The best order of 5 unequal ions in a linear harmonic trap

5 classical particles move on the x axis: 3 of kind A (charge q = 1, trap energy 0.5x²) and 2 of kind B (charge q = 2, trap energy x²). A pair at distance r adds qq′/r. Find the order in the ground state, and enclose its energy E₀.

Bounds, including the cost of other orders, are rounded outwards (lower ones down, upper ones up), and the closest rival's energy down and its slack up. Percentages come from the printed bounds.

Clusters first. Write each trap energy as kx²/2. The k total 7, so Lagrange's identity bounds the trap energy below by Σ_pairs kk′r²/14, and each pair can be minimized alone.
pair | number | energy | best r | minimum
AA | 3 | (1/14)r² + 1/r | 1.913 | 0.7841
AB | 6 | (1/7)r² + 2/r | 1.913 | 1.5683
BB | 1 | (2/7)r² + 4/r | 1.913 | 3.1365
So E₀ ≥ 14.89. The sum of a triple's three such pair energies has the minimum (certified as below) AAA 2.625 (×1), ABA 4.275 (×6), ABB 6.892 (×3). Each pair lies in 3 triples, and dividing the total by 3 gives E₀ ≥ 16.31. The 5 clusters of 4, divided by 3, give 17.46.

In a fixed order each pair energy is convex in x′ − x, so it lies above its tangent at trial positions, a constant force qq′/r². The particles then decouple. With G the net force on one from the others, minimizing kx²/2 − Gx gives E ≥ E_trial − Σ (kx − G)²/(2k) for that whole order. Take AABBA at −2.14, −1.26, −0.27, 0.93, 2.07. For each later particle, a row gives the distance, the pair energy and the force on that particle.
A₁ | 0.88, 1.13636, 1.2913 | 1.87, 1.06952, 0.5719 | 3.07, 0.65147, 0.2122 | 4.21, 0.23753, 0.0564
A₂ | 0.99, 2.0202, 2.0406 | 2.19, 0.91324, 0.417 | 3.33, 0.3003, 0.0902
B₃ | 1.2, 3.33333, 2.7778 | 2.34, 0.8547, 0.3653
B₄ | 1.14, 1.75439, 1.5389
particle | G | kx | slack
A₁ | −2.1318 | −2.14 | 3.36×10⁻⁵
A₂ | −1.2565 | −1.26 | 6.13×10⁻⁶
B₃ | −0.5306 | −0.54 | 2.21×10⁻⁵
B₄ | 1.8681 | 1.86 | 1.64×10⁻⁵
A₅ | 2.0508 | 2.07 | 0.000184
The rows' pair energies sum to 3.09488 + 3.23374 + 4.18803 + 1.75439, and the trap adds 6.16385. The minimum for AABBA is therefore in [18.43462, 18.43490].

trial for AABBA | lower | upper | gap/E₀
equal spacing 1.1 from −2.3, matched to the equilibrium | 17.72 | 18.63 | 4.9%
equilibrium rounded to 0.1 | 18.28 | 18.46 | 0.98%
equilibrium rounded to 0.01 | 18.43462 | 18.43490 | 0.0015%
equilibrium rounded to 0.001 | 18.4348133 | 18.4348211 | 4.2×10⁻⁵%
Measured from the final upper bound, the cluster bounds leave 19%, 12% and 5.3%.

The closest rival, ABABA, taken at −2.08, −0.96, 0, 0.96, 2.08, has the unbalanced forces −0.02, 0.043, 0, −0.043, 0.02, so it can't go below its energy less its slack, 18.5087 − 0.0014 = 18.5073. Certifying all 6 orders (up to reflection) at their equilibria, in interval arithmetic, took 0.01 s.
rank | order | spacings | E, at least
1 | AABBA | 0.88, 0.99, 1.20, 1.14 | 18.4348200
2 | ABABA | 1.13, 0.96, 0.96, 1.13 | 18.5085
3 | AABAB | 0.88, 0.98, 0.95, 1.01 | 18.664
4 | AAABB | 0.86, 0.76, 0.94, 1.26 | 18.702
5 | ABAAB | 1.12, 0.94, 0.73, 1.00 | 18.766
6 | BAAAB | 0.99, 0.72, 0.72, 0.99 | 19.034
The first equilibrium's energy is at most 18.4348201. So 18.4348200 ≤ E₀ ≤ 18.4348201, and the ground state is AABBA. Any inequivalent order costs at least 0.073 more, about 0.40% of E₀.